A one-dimensional cluster A₃BC with contact forces

The real line holds three bosons A of mass 9, one particle B of mass 1 and one particle C of mass 3. H = Σpᵢ²/2mᵢ + Σgᵢⱼδ(xᵢ − xⱼ) over ten pairs (ħ = 1), where g(AA) = −3, g(AB) = 1, g(AC) = −2 and g(BC) = −4. Is A₃BC stable, and where is the bottom E of its spectrum?

Decimal bounds, including those on the margin of stability, are rounded outwards (lower ones down, upper ones up). Percentages come from the printed bounds.

A pair of reduced mass μ has the cusp exp(−κ|x|), with κ = −μg: κ(AA) = 3 × 9/2 = 27/2, κ(AB) = −1 × 9/10 = −9/10, κ(AC) = 2 × 9/4 = 9/2 and κ(BC) = 4 × 3/4 = 3. So A₂ is bound at −½ × 27/2 × 3 = −81/4, AC is bound at −½ × 9/2 × 2 = −9/2 and BC is bound at −½ × 3 × 4 = −6.

Hall–Post: the internal kinetic energy is the sum of the pairs' relative ones with weights (mᵢ + mⱼ)/31, and each weight divides that pair's energy. Dropping the AB repulsion leaves E ≥ −3 × (81/4)/(18/31) − 3 × (9/2)/(12/31) − 6/(4/31) = −186.

Barta: E is at least the least Hψ/ψ of any positive ψ. The product ψ of the ten cusps cancels every δ, and decays in each gap at the rate a = Σκ of the pairs spanning it. With vᵢ = −∂ᵢ ln ψ/mᵢ, the ten orderings up to reflection have
ordering | a | v | Hψ/ψ = −Σ½mv² | probability
AAABC | 153/5, 171/5, 54/5, 33/2 | −17/5, −2/5, 13/5, −57/10, 11/2 | −7239/50 | 0.0082
AAACB | 153/5, 171/5, 54/5, 3/10 | −17/5, −2/5, 13/5, 7/2, 3/10 | −5079/50 | 0.4516
AABAC | 153/5, 171/5, 381/10, 33/2 | −17/5, −2/5, −39/10, 12/5, 11/2 | −3291/25 | 0.0023
AABCA | 153/5, 171/5, 381/10, 153/5 | −17/5, −2/5, −39/10, 5/2, 17/5 | −6087/50 | 0.0013
AACAB | 153/5, 171/5, 327/10, 3/10 | −17/5, −2/5, 1/2, 18/5, 3/10 | −2787/25 | 0.1492
AACBA | 153/5, 171/5, 327/10, 153/5 | −17/5, −2/5, 1/2, 21/10, 17/5 | −5367/50 | 0.0015
ABAAC | 153/5, 327/10, 381/10, 33/2 | −17/5, −21/10, −3/5, 12/5, 11/2 | −6357/50 | 0.0024
ABACA | 153/5, 327/10, 381/10, 153/5 | −17/5, −21/10, −3/5, 5/2, 17/5 | −2931/25 | 0.0013
ACAAB | 153/5, 381/10, 327/10, 3/10 | −17/5, −5/2, 3/5, 18/5, 3/10 | −6069/50 | 0.1339
BAAAC | 3/10, 327/10, 381/10, 33/2 | −3/10, −18/5, −3/5, 12/5, 11/2 | −3282/25 | 0.2483
The least value, in AAABC, proves E ≥ −7239/50 = −144.7800. The probabilities go as 1/Πa, and averaging with their unrounded values gives E ≤ −113.6238.

The v need not be a gradient. Squaring ∂ᵢ + mᵢvᵢ proves E ≥ −max Σ½mv² whenever the separation speeds of two neighbours, before and after their exchange, add up to at least −2g: 6 for AA, −2 for AB, 4 for AC and 8 for BC. The optimum rounds to this, with v reversed and negated in mirror images.
ordering | v | Σ½mv²
AAABC | −3.15, −0.15, 2.85, −6, 3.39 | 116.5419
AAACB | −3.58, −0.58, 2.42, 4.24, 2.85 | 116.56905
AABAC | −3.26, −0.26, −4.39, 2.46, 4.6 | 116.73665
AABCA | −3.29, −0.29, −4.19, 1.63, 3.49 | 116.66075
AACAB | −3.53, −0.53, 1.34, 3.52, 0.99 | 116.27835
AACBA | −3.52, −0.52, 0.76, 2.94, 3.47 | 116.34585
ABAAC | −3.28, −2.66, −0.53, 2.47, 4.88 | 116.3903
ABACA | −3.23, −2.62, −0.72, 2, 3.59 | 116.7095
ACAAB | −3.54, −1.64, 0.49, 3.49, 0.88 | 116.7047
BAAAC | −0.86, −3.48, −0.48, 2.52, 4.62 | 116.4968
In BAAAC, for instance, BA has −2.62 + 0.62 = −2 with ABAAC, AA has 2 × 3 = 6 and AC has 2.1 + 1.9 = 4 with BAACA. Hence E ≥ −116.73665.

For an upper bound, let the rate in a gap depend freely on the two groups that it separates: a = 31.5 for A–A₂BC, 1.1 for B–A₃C, 14.7 for C–A₃B, 35.9 for A₂–ABC, 32.5 for AB–A₂C, 37.1 for AC–A₂B and 13.3 for BC–A₃.
ordering | probability | v | Σ½mv² | contacts Σga
AAABC | 0.0265 | −3.5, −22/45, 113/45, −1.4, 4.9 | 121.6 | −94.5 − 107.7 + 13.3 − 58.8 = −247.7
AAACB | 0.3539 | −3.5, −22/45, 113/45, 61/15, 1.1 | 110.0 | −94.5 − 107.7 − 26.6 − 4.4 = −233.2
AABAC | 0.0095 | −3.5, −22/45, −1.2, 112/45, 4.9 | 120.8 | −94.5 + 35.9 + 37.1 − 29.4 = −50.9
AABCA | 0.0044 | −3.5, −22/45, −1.2, 28/15, 3.5 | 117.3 | −94.5 + 35.9 − 148.4 − 63 = −270
AACAB | 0.1448 | −3.5, −22/45, 17/15, 157/45, 1.1 | 113.5 | −94.5 − 71.8 − 65 + 1.1 = −230.2
AACBA | 0.0051 | −3.5, −22/45, 17/15, 1, 3.5 | 113.8 | −94.5 − 71.8 − 130 + 31.5 = −264.8
ABAAC | 0.0105 | −3.5, −1, −23/45, 112/45, 4.9 | 120.7 | 31.5 + 32.5 − 111.3 − 29.4 = −76.7
ABACA | 0.0049 | −3.5, −1, −23/45, 28/15, 3.5 | 117.2 | 31.5 + 32.5 − 74.2 − 63 = −73.2
ACAAB | 0.1401 | −3.5, −28/15, 23/45, 157/45, 1.1 | 116.9 | −63 − 74.2 − 97.5 + 1.1 = −233.6
BAAAC | 0.3003 | −1.1, −157/45, −23/45, 112/45, 4.9 | 120.4 | 1.1 − 97.5 − 111.3 − 29.4 = −237.1
The unrounded entries give E ≤ −115.3285, and sums of 3, 8 and 24 such functions, with identical particles told apart and then symmetrized, give −115.5085, −115.6491 and −115.6893 (2.4 s).

Against E ≤ −115.6893, relative gaps are 61% for Hall–Post, 25% for Barta and 0.72% for the unrounded v, whose bound is −116.5221 (20 ms). Dropping the AB repulsion lowers that to −121.979. Uncertified, the optimum's multipliers (and the trial state) give probability 0.291 (0.333) to AAACB, 0.318 (0.317) to BAAAC and 0.139 (0.142) to AACAB, the trial state's three likeliest orderings, while ⟨δ⟩ is 18.88 (18.89) for AA, 0.87 (1.02) for AB, 9.64 (9.84) for AC and 1.96 (1.34) for BC.

The same bound on the fragments gives thresholds of −459/4 for B + A₃C, −87 for BC + A₃, at least −81.0001 for C + A₃B, at least −39.4021 for A + A₂BC, −36 for AB + A₂C, at least −29.8117 for A₂ + ABC and at least −24.7501 for AC + A₂B. So A₃BC is stable, by at least 0.9393 and at most 1.7721, against B + A₃C.